Uncertainty principles compared for a quadratic-plus-quartic potential in three dimensions

(a) A particle in three dimensions has H = −∇² + V with V = 9r⁴ + r² (ħ²/2m = 1). E₀ is its lowest energy with angular momentum ℓ = 1. Find which inequalities for the kinetic energy T bound E₀, and how well.
(b) As in (a), with ℓ = 2.
(c) As in (a), with ℓ = 3.

Bounds are rounded outwards (lower ones down, upper ones up). Gaps and percentages come from the rounded numbers as printed.

(a) Writing ψ = rYf(r), with Y a spherical harmonic, makes f a radial function in 5 dimensions, with ∇²f = f″ + 4f′/r and weight r⁴.

The radial field r^q has divergence (q + 4)r^(q − 1), so Cauchy–Schwarz gives 4T⟨r^(2q)⟩ ≥ (q + 4)²⟨r^(q − 1)⟩². The power means ⟨r^k⟩^(1/k) grow with k.

Hardy, q = −1. T ≥ (9/4)⟨1/r²⟩, so H ≥ U = 9r⁴ + r² + 9/(4r²), and
  r²(U − 57/8) = 9r⁶ + r⁴ − 57r²/8 + 9/4 = 9r²(r² − 1/2)² + 10(r² − 15/32)² + 27/512 ≥ 0
gives E₀ ≥ 57/8 = 7.125.

Coulomb, q = 0. With s = 1/⟨1/r⟩, T ≥ 4/s², while ⟨r⁴⟩ ≥ s⁴ and ⟨r²⟩ ≥ s². So ⟨H⟩ ≥ F = 9s⁴ + s² + 4/s², and
  s²(F − 21/2) = 9s⁶ + s⁴ − 21s²/2 + 4 = (s² − 3/5)²(9s² + 31/40) + (441/40)(s² − 61/105)² ≥ 0
gives E₀ ≥ 21/2 = 10.5.

Heisenberg, q = 1. With s = √⟨r²⟩, T ≥ 25/(4s²), while ⟨r⁴⟩ ≥ s⁴ and ⟨r²⟩ = s². So ⟨H⟩ ≥ F = 9s⁴ + s² + 25/(4s²), and
  s²(F − 14) = 9s⁶ + s⁴ − 14s² + 25/4 = (s² − 2/3)²(9s² + 9) + 4(s² − 3/4)² ≥ 0
gives E₀ ≥ 14.

Upper bound. The mean energy of any trial state is at least E₀. The state f = e^(−ar²/2) has ⟨rⁿ⁺²⟩/⟨rⁿ⟩ = (n + 5)/(2a), and kinetic energy 5a/2. So ⟨H⟩ = 5a/2 + 315/(4a²) + 5/(2a), which has a minimum near a = 4.06, and a = 4 gives E₀ ≤ 10 + 315/64 + 5/8 = 995/64 < 15.547.

A more flexible state does better. Take f = (1 + 3r²/2)φ with φ = e^(−11r²/4), so that f′/φ = −33r³/4 − 5r/2. Averaging over the normalized φ², ⟨rⁿ⁺²⟩/⟨rⁿ⟩ = (n + 5)/11, so ⟨r²⟩ = 5/11, ⟨r⁴⟩ = 35/121, ⟨r⁶⟩ = 315/1331 and ⟨r⁸⟩ = 315/1331. Then
  norm = ⟨9r⁴/4 + 3r² + 1⟩ = 315/484 + 15/11 + 1 = 1459/484
  kinetic = ⟨1089r⁶/16 + 165r⁴/4 + 25r²/4⟩ = 2835/176 + 525/44 + 125/44 = 5435/176
  potential = ⟨81r⁸/4 + 117r⁶/4 + 12r⁴ + r²⟩ = 25515/5324 + 36855/5324 + 420/121 + 5/11 = 3785/242
and E₀ ≤ (5435/176 + 3785/242)/(1459/484) = 90065/5836 < 15.433.

So 14.000 ≤ E₀ ≤ 15.433, a gap of 9.3% of the height above the bottom of the well. Numerically (uncertified) E₀ ≈ 15.4200. On the same scale the lower bounds 7.125, 10.500 and 14.000 miss it by 54%, 32% and 9.2%, and the upper bounds 15.547 and 15.433 by 0.82% and 0.084%.

(b) Writing ψ = r²Yf(r), with Y a spherical harmonic, makes f a radial function in 7 dimensions, with ∇²f = f″ + 6f′/r and weight r⁶.

The radial field r^q has divergence (q + 6)r^(q − 1), so Cauchy–Schwarz gives 4T⟨r^(2q)⟩ ≥ (q + 6)²⟨r^(q − 1)⟩².

Hardy, q = −1. T ≥ (25/4)⟨1/r²⟩, so H ≥ U = 9r⁴ + r² + 25/(4r²), and
  r²(U − 14) = 9r⁶ + r⁴ − 14r² + 25/4 = (r² − 2/3)²(9r² + 9) + 4(r² − 3/4)² ≥ 0
gives E₀ ≥ 14.

Coulomb, q = 0. With s = 1/⟨1/r⟩, T ≥ 9/s², while ⟨r⁴⟩ ≥ s⁴ and ⟨r²⟩ ≥ s². So ⟨H⟩ ≥ F = 9s⁴ + s² + 9/s², and
  s²(F − 71/4) = 9s⁶ + s⁴ − 71s²/4 + 9 = (s² − 3/4)²(9s² + 407/48) + (289/48)(s² − 57/68)² ≥ 0
gives E₀ ≥ 71/4 = 17.75.

Heisenberg, q = 1. With s = √⟨r²⟩, T ≥ 49/(4s²), while ⟨r⁴⟩ ≥ s⁴ and ⟨r²⟩ = s². So ⟨H⟩ ≥ F = 9s⁴ + s² + 49/(4s²), and
  s²(F − 87/4) = 9s⁶ + s⁴ − 87s²/4 + 49/4 = 9s²(s² − 5/6)² + 16(s² − 7/8)² ≥ 0
gives E₀ ≥ 87/4 = 21.75.

Upper bound. The state f = e^(−ar²/2) has ⟨rⁿ⁺²⟩/⟨rⁿ⟩ = (n + 7)/(2a), and kinetic energy 7a/2. So ⟨H⟩ = 7a/2 + 567/(4a²) + 7/(2a), which has a minimum near a = 4.40, and a = 9/2 gives E₀ ≤ 63/4 + 7 + 7/9 = 847/36 < 23.528.

A more flexible state does better. Take f = (1 + 5r²/4)φ with φ = e^(−11r²/4), so that f′/φ = −55r³/8 − 3r. Averaging over the normalized φ², ⟨rⁿ⁺²⟩/⟨rⁿ⟩ = (n + 7)/11, so ⟨r²⟩ = 7/11, ⟨r⁴⟩ = 63/121, ⟨r⁶⟩ = 63/121 and ⟨r⁸⟩ = 819/1331. Then
  norm = ⟨25r⁴/16 + 5r²/2 + 1⟩ = 1575/1936 + 35/22 + 1 = 6591/1936
  kinetic = ⟨3025r⁶/64 + 165r⁴/4 + 9r²⟩ = 1575/64 + 945/44 + 63/11 = 36477/704
  potential = ⟨225r⁸/16 + 385r⁶/16 + 23r⁴/2 + r²⟩ = 184275/21296 + 2205/176 + 1449/242 + 7/11 = 37009/1331
and E₀ ≤ (36477/704 + 37009/1331)/(6591/1936) < 23.387.

So 21.750 ≤ E₀ ≤ 23.387, a gap of 7.0% of the height above the bottom of the well. Numerically (uncertified) E₀ ≈ 23.3673. On the same scale the lower bounds 14.000, 17.750 and 21.750 miss it by 40%, 24% and 6.9%, and the upper bounds 23.528 and 23.387 by 0.69% and 0.084%.

(c) Writing ψ = r³Yf(r), with Y a spherical harmonic, makes f a radial function in 9 dimensions, with ∇²f = f″ + 8f′/r and weight r⁸.

The radial field r^q has divergence (q + 8)r^(q − 1), so Cauchy–Schwarz gives 4T⟨r^(2q)⟩ ≥ (q + 8)²⟨r^(q − 1)⟩².

Hardy, q = −1. T ≥ (49/4)⟨1/r²⟩, so H ≥ U = 9r⁴ + r² + 49/(4r²), and
  r²(U − 87/4) = 9r⁶ + r⁴ − 87r²/4 + 49/4 = 9r²(r² − 5/6)² + 16(r² − 7/8)² ≥ 0
gives E₀ ≥ 87/4 = 21.75.

Coulomb, q = 0. With s = 1/⟨1/r⟩, T ≥ 16/s², while ⟨r⁴⟩ ≥ s⁴ and ⟨r²⟩ ≥ s². So ⟨H⟩ ≥ F = 9s⁴ + s² + 16/s², and
  s²(F − 103/4) = 9s⁶ + s⁴ − 103s²/4 + 16 = 9s²(s² − 5/6)² + 16(s² − 1)² ≥ 0
gives E₀ ≥ 103/4 = 25.75.

Heisenberg, q = 1. With s = √⟨r²⟩, T ≥ 81/(4s²), while ⟨r⁴⟩ ≥ s⁴ and ⟨r²⟩ = s². So ⟨H⟩ ≥ F = 9s⁴ + s² + 81/(4s²), and
  s²(F − 151/5) = 9s⁶ + s⁴ − 151s²/5 + 81/4 = 9s²(s² − 1)² + 19(s² − 98/95)² + 59/1900 ≥ 0
gives E₀ ≥ 151/5 = 30.2.

Upper bound. The state f = e^(−ar²/2) has ⟨rⁿ⁺²⟩/⟨rⁿ⟩ = (n + 9)/(2a), and kinetic energy 9a/2. So ⟨H⟩ = 9a/2 + 891/(4a²) + 9/(2a), which has a minimum near a = 4.70, and a = 9/2 gives E₀ ≤ 81/4 + 11 + 1 = 129/4 = 32.25.

A more flexible state does better. Take f = (1 + 2r²)φ with φ = e^(−3r²), so that f′/φ = −12r³ − 2r. Averaging over the normalized φ², ⟨rⁿ⁺²⟩/⟨rⁿ⟩ = (n + 9)/12, so ⟨r²⟩ = 3/4, ⟨r⁴⟩ = 11/16, ⟨r⁶⟩ = 143/192 and ⟨r⁸⟩ = 715/768. Then
  norm = ⟨4r⁴ + 4r² + 1⟩ = 11/4 + 3 + 1 = 27/4
  kinetic = ⟨144r⁶ + 48r⁴ + 4r²⟩ = 429/4 + 33 + 3 = 573/4
  potential = ⟨36r⁸ + 40r⁶ + 13r⁴ + r²⟩ = 2145/64 + 715/24 + 143/16 + 3/4 = 14015/192
and E₀ ≤ (573/4 + 14015/192)/(27/4) = 41519/1296 < 32.037.

So 30.200 ≤ E₀ ≤ 32.037, a gap of 5.7% of the height above the bottom of the well. Numerically (uncertified) E₀ ≈ 32.0195. On the same scale the lower bounds 21.750, 25.750 and 30.200 miss it by 32%, 20% and 5.7%, and the upper bounds 32.250 and 32.037 by 0.72% and 0.055%.